The kinetic energy of 2-chloropyrrole from energy bounds alone

2-Chloropyrrole, C₄H₄ClN, is the planar ring NH–C(Cl)–CH–CH–CH, numbered 1 to 5 in that order, with Cl6 on C2. The ring atoms lie on a circle in the yz plane, with z pointing from its centre to N1 and numbers increasing from +z towards +y, and outside bonds are radial. It has N1–C2 = 1.36, C2–C3 = 1.39, C3–C4 = 1.43, C4–C5 = 1.39, C5–N1 = 1.37, C2–Cl6 = 1.72, N–H = 1.01 and C–H = 1.09 Å. Ĥ is the Coulomb Hamiltonian of 8 π electrons (44 more are frozen) in 6 orbitals: π₁² π₂² π₃² π₄² of Hartree–Fock (RHF) in cc-pVDZ, and the 2 virtual π combinations closest to the STO-3G space. Its rounded integrals define a finite-basis problem, not the continuum one. Energies are in mEh, with totals counted from E(RHF) = −667.742 Eh. The Fock levels are π₁ −598 (42% on N1), π₂ −484 (80% on Cl6), π₃ −358 (35% on C4), π₄ −296 (34% on C5), π₅ 273 (32% on C2) and π₆ 352 (39% on C4). Percentages are uncertified weights of orbitals on atoms and, below, of vectors in excitations i → a of the RHF determinant (only the largest are listed).

ψ is the lowest of 105 ¹A′ states (in Cs), and A is the kinetic energy, ½Σp² over the 8 active electrons (in Eh). Operators are projected on these states. Enclose ⟨A⟩ in ψ from the concavity of the lowest energy of Ĥ + λA, using a sharp floor under the second level and these trial states, found anew at each λ in fixed orbitals: Ritz vectors in the Hartree–Fock determinant's Krylov spaces. Bounds are rounded outwards. Widths are taken from the printed bounds; other table entries, intermediate steps and diagnostics use unrounded values.

As exceptions, the worked example's bounds on ⟨A⟩, its δ, each λ* and ratios quoted in the text come from the printed numbers. The Ritz bound U is rounded up, and Temple's L down.

Shell by shell, RHF gives 2×1.243 (π₁) + 2×2.050 (π₂) + 2×1.251 (π₃) + 2×1.326 (π₄) ≈ 11.74. A's spectrum lies between A₋ = 11.06 and A₊ = 16.75. With ψ as a trial state, the lowest ¹A′ level of Ĥ + λ(A − 11.74) obeys E₀(λ) ≤ E₀(0) + λ(⟨A⟩ − 11.74). So ⟨A⟩ is enclosed by a Ritz bound U ≥ E₀(0) and Temple's L = E − σ²/(β − E) ≤ E₀(±λ), where E and σ are a trial state's mean energy and spread. β is the second level (at λ = 0, 44% π₃ → π₅) rounded down, and is proved by an untimed Cholesky factorization after lifting the lowest state. λ is in mEh per Eh.

Krylov 4 (4 functions) has U = −47.069. At λ = 20, L = −44.8711 − 9.9573²/(293 + 44.8711) ≈ −45.165, so ⟨A⟩ ≥ 11.74 + (−45.165 + 47.069)/20 ≈ 11.835. At λ = −20, L = −50.1095 − 14.341²/(237 + 50.1095) ≈ −50.826, so ⟨A⟩ ≤ 11.74 + (−47.069 + 50.826)/20 ≈ 11.928.
λ | E | σ | β | L | ⟨A⟩
−100 | −73.504 | 28.3 | 110 | −77.878 | ≤ 12.049
−50 | −56.514 | 18.9 | 192 | −57.948 | ≤ 11.958
−20 | −50.109 | 14.3 | 237 | −50.826 | ≤ 11.928
−10 | −48.478 | 13.0 | 251 | −49.044 | ≤ 11.938
−5 | −47.747 | 12.4 | 258 | −48.251 | ≤ 11.977
0 | −47.070 | 11.8 | 265 | −47.519 | –
5 | −46.446 | 11.3 | 272 | −46.847 | ≥ 11.784
10 | −45.872 | 10.8 | 279 | −46.231 | ≥ 11.823
20 | −44.871 | 9.96 | 293 | −45.165 | ≥ 11.835
50 | −42.939 | 8.99 | 332 | −43.155 | ≥ 11.818
100 | −42.795 | 12.2 | 392 | −43.136 | ≥ 11.779

Summed over excited states, the uncertified curvature −E₀″(0) is χ = 2×0.170²/313 (44% π₃ → π₅) + 2×0.139²/374 (83% π₄ → π₅) + 2×0.430²/444 (37% π₃ → π₅) + 2×0.393²/579 (35% π₂ → π₅) + … ≈ 0.00219. If the uncertainty δ = U − L(0) = 0.450 and χ stayed constant, ±λ would give a width of 2δ/λ + χλ, which is least, 0.089, at λ* = √(0.900/0.00219) ≈ 20. Of the actual 0.093, rounding aside, about 47% comes from curvature, 39% from the errors of L and the rest from the error of U. Upper bounds E cannot replace L: doing so at λ = ±2 would claim [11.8680, 11.8722], and miss the true 11.8734.

For each trial space, trying round λ in a range set by λ*, the excitation gap and A's spread, and with the width in units of 0.134, the distance from RHF's 11.739 to the uncertified true 11.873:
trial | dimension | ms each | δ | λ* | best λ tried | lower | upper | width
RHF | 1 | <0.1 | 150 | 370 | 500, −100 | 11.2 | 15.8 | 34
Krylov 2 | 2 | <0.1 | 15 | 120 | 100, −50 | 11.68 | 12.43 | 5.6
Krylov 4 | 4 | 0.2 | 0.45 | 20 | ±20 | 11.835 | 11.928 | 0.69
Krylov 6 | 6 | 0.2 | 0.027 | 5.0 | ±5 | 11.863 | 11.886 | 0.17
Krylov 8 | 8 | 0.3 | 0.0019 | 1.3 | ±1 | 11.8704 | 11.8765 | 0.046

From Krylov 4 to Krylov 8, δ shrinks 240-fold and the width 15-fold. The RHF value, 11.73908, is first excluded by Krylov 4, and Krylov 8 proves that correlation in this space raises ⟨A⟩ by 0.1313 to 0.1375 Eh. Of the uncertified shift, 0.134, changes of occupation (chiefly π₁ −0.014, π₃ −0.037, π₄ −0.059, π₅ +0.066 and π₆ +0.049) supply 0.112. The other 0.022 is off-diagonal, A_pq times the density matrix, with its largest terms from π₂–π₄ (2×0.417×0.0137 ≈ 0.011), π₁–π₃ (2×0.288×0.0107 ≈ 0.0062) and π₃–π₅ (2×0.259×0.00925 ≈ 0.0048).